Inner projections for two electrons on a ring, with screened Coulomb repulsion

Two spin-polarized electrons on a ring have H = ½(p₁² + p₂²) + V, with V = 10/(0.25r + r³) along the chord r, for unit radius. E is the second level with total angular momentum 0.

Bounds are rounded outwards (lower ones down, upper ones up). Gaps come from the printed numbers.

Write the state as f(r) times the free state with momenta −1 and 1. On f, H = 1 + K + V, and means ⟨…⟩ have the weight r²(4 − r²)^(1/2) on [0, 2]. Here Krᵏ = ¼k(k + 4) rᵏ − k(k + 1) rᵏ⁻², so Kr = −2/r + (5/4)r and Kr² = −6 + 3r². Its levels are 0, 3, 8, 15, … ⟨Krᵏ⟩ = 0 and ⟨r⟩ = μ = (64/15)/π ≈ 1.358122 give ⟨r⁻¹⟩ = (5/8)μ, ⟨r²⟩ = 2, ⟨r³⟩ = (16/7)μ, ⟨r⁴⟩ = 5, ⟨r⁵⟩ = (128/21)μ, ⟨r⁶⟩ = 14 and ⟨r⁷⟩ = (4096/231)μ.

Schwarz's inequality gives V ≥ |g⟩⟨g|/⟨g²/V⟩ for any g. Choosing g = (K − ε)f makes this weaker repulsion solvable: it lifts as many of K's levels above ε as the quadratic form G = ⟨fg⟩ + ⟨g²/V⟩ has negative directions. Try f = 1 − (1/2)r², with Kf = 3 − (3/2)r² and 1/V = (0.25r + r³)/10:
⟨f²⟩ = ⟨1 − r² + (1/4)r⁴⟩ = 1 − 2 + 5/4 = 1/4
⟨(0.25r + r³)f²⟩ = ⟨(1/4)r + (3/4)r³ − (15/16)r⁵ + (1/4)r⁷⟩ = (1/4)μ + (12/7)μ − (40/7)μ + (1024/231)μ = (631/924)μ.
So G ≈ 0.092746(ε − 3)² − 0.25000(ε − 3), negative from 3.000 to 5.696. Hence E − 1 ≥ 5.695.

At ε = 7.99, one of two levels must be lifted:
f = 1 − 0.43r − 0.12r²
g = 0.86/r − 7.27 + 2.8982r + 0.5988r²
⟨fg⟩ ≈ ⟨0.86/r − 7.6398 + 5.9211r + 0.22497r² − 0.60527r³ − 0.071856r⁴⟩ ≈ −0.6565
⟨g²/V⟩ ≈ ⟨0.01849/r − 0.31261 + 1.5199r − 2.2782r² + 5.7761r³ − 4.0242r⁴ − 0.021735r⁵ + 0.34709r⁶ + 0.035856r⁷⟩ ≈ 0.5633.
G ≈ −0.0932 < 0, so E − 1 ≥ 7.99. Bazley's projection on 2, 3, 4, 8 and 16 of K's eigenfunctions gives 8.000, 8.459, 8.514, 8.53421 and 8.534336267.

Building f from the first n of 1, r, r², …, with Rayleigh–Ritz in the same, encloses E − 1. Gaps are relative to V's shift of this level, about 5.53.
n | lower | upper | gap | time
3 | 7.99 | 10.87 | 52% | 20 ms
4 | 8.34 | 8.64 | 5.4% | 20 ms
6 | 8.534316 | 8.534343 | 0.00049% | 20 ms
8 | 8.5343311 | 8.5343380 | 0.00012% | 30 ms
12 | 8.5343363284 | 8.5343363365 | 1.5×10⁻⁷% | 70 ms
So 9.5343363284 ≤ E ≤ 9.5343363365.